The size of the ground state of the Debye-screened Cornell potential for charmonium, from energies alone

In the continuum in three dimensions, H = −0.625∇² + V(r), in GeV and GeV⁻¹, for two quarks of mass 1.6, with V(r) = −0.5e^(−0.2r)/r + (1 − e^(−0.2r)). Without its wavefunction, bound the ground state's kinetic energy ⟨T⟩, ⟨r²⟩, ⟨1/r⟩, the density at the origin, and the polarizability α, defined by the second-order shift −½αF² under a potential Fz. Each gap is relative to the middle of its interval.

Bounds are rounded outwards (lower ones down, upper ones up), and the least transition energy Δ is rounded down. Gaps and other percentages come from the printed numbers.

Validated node counts give 0.3606373 < E < 0.3606374 for the ground state, and put the lowest p level above 0.6756964. So every dipole transition costs at least Δ = 0.315059. The Thomas–Reiche–Kuhn sum Σ(Eₙ − E)|⟨n|z|0⟩|² = 0.625 then gives ⟨r²⟩ ≤ 1.875/Δ ≤ 5.9513 and ⟨T⟩ ≥ 3Δ/4 ≥ 0.23629 (Bertlmann–Martin).

For any f, the ground-state energy E(δ) of H + δf is concave in δ, with slope ⟨f⟩ at 0. So ⟨f⟩ lies between (E(δ) − E)/δ and (E − E(−δ))/δ, which need only lower bounds on E(±δ) and the upper bound on E. A numerical wavefunction was used to choose the size of δ, but any δ gives valid bounds.

For f = T, which changes the mass:
δ | E(δ) above | lower | E(−δ) above | upper | gap
0.1 | 0.38763 | 0.269 | 0.33007 | 0.306 | 13%
0.02 | 0.3662952 | 0.2828 | 0.3548379 | 0.2900 | 2.5%
0.004 | 0.3617800 | 0.2856 | 0.3594890 | 0.2871 | 0.52%

For f = r², H − δf is unbounded below, which gives no upper bound:
δ | E(δ) above | lower
0.005 | 0.386444 | 5.16
0.001 | 0.3660579 | 5.420
0.0002 | 0.3617338 | 5.482

For f = 1/r:
δ | E(δ) above | lower | E(−δ) above | upper | gap
0.05 | 0.393498 | 0.657 | 0.326502 | 0.683 | 3.9%
0.01 | 0.3673102 | 0.6672 | 0.3539135 | 0.6724 | 0.78%
0.002 | 0.3619760 | 0.6693 | 0.3592966 | 0.6704 | 0.16%

For f = V′ = 0.1(5 + r + 2r²)e^(−0.2r)/r²:
δ | E(δ) above | lower | E(−δ) above | upper | gap
0.05 | 0.385940 | 0.506 | 0.332231 | 0.569 | 12%
0.01 | 0.365918 | 0.528 | 0.355233 | 0.541 | 2.4%
0.002 | 0.3617031 | 0.5328 | 0.3595666 | 0.5354 | 0.49%

From ⟨T⟩ ≤ 0.2871, Heisenberg's inequality gives ⟨r²⟩ ≥ 1.40625/⟨T⟩ ≥ 4.8981, and its Coulomb version gives ⟨1/r⟩ ≤ √(⟨T⟩/0.625) ≤ 0.67777. The first is exact for a Gaussian and the second for an exponential. At the uncertified true values, ⟨T⟩ ≈ 0.28638, ⟨r²⟩ ≈ 5.4987 and ⟨1/r⟩ ≈ 0.66983, these two inequalities miss by 11% and 1.1%, while the sum rule misses ⟨r²⟩ by 8.2% and ⟨T⟩ by 17%.

Altogether 5.482 ≤ ⟨r²⟩ ≤ 5.9513. Since α = 2Σ|⟨n|z|0⟩|²/(Eₙ − E), Cauchy–Schwarz with the sum rule gives α ≥ ⟨r²⟩²/2.8125 ≥ 10.6 (Kirkwood), and replacing each denominator by Δ gives α ≤ 2⟨r²⟩/(3Δ) ≤ 12.6. By Schwinger's identity, |ψ(0)|² = ⟨V′⟩/(2.5π) is between 0.06783 and 0.06817.

The same steps for other parameters, each with its own small δ:
- V = −0.5e^(−0.1r)/r + 2(1 − e^(−0.1r)) has Δ = 0.38119 and 0.2858 ≤ ⟨T⟩ ≤ 0.3301, so 4.260 ≤ ⟨r²⟩ ≤ 4.919, which miss the uncertified 4.6642 by 8.7% and 5.5%. Concavity gives ⟨r²⟩ ≥ 4.647, so 7.67 ≤ α ≤ 8.61.
- V = −0.5e^(−0.4r)/r + 0.5(1 − e^(−0.4r)) has Δ = 0.15711 and 0.1178 ≤ ⟨T⟩ ≤ 0.1961, so 7.171 ≤ ⟨r²⟩ ≤ 11.94, which miss the uncertified 8.8392 by 19% and 35%. Concavity gives ⟨r²⟩ ≥ 8.793, so 27.4 ≤ α ≤ 50.7.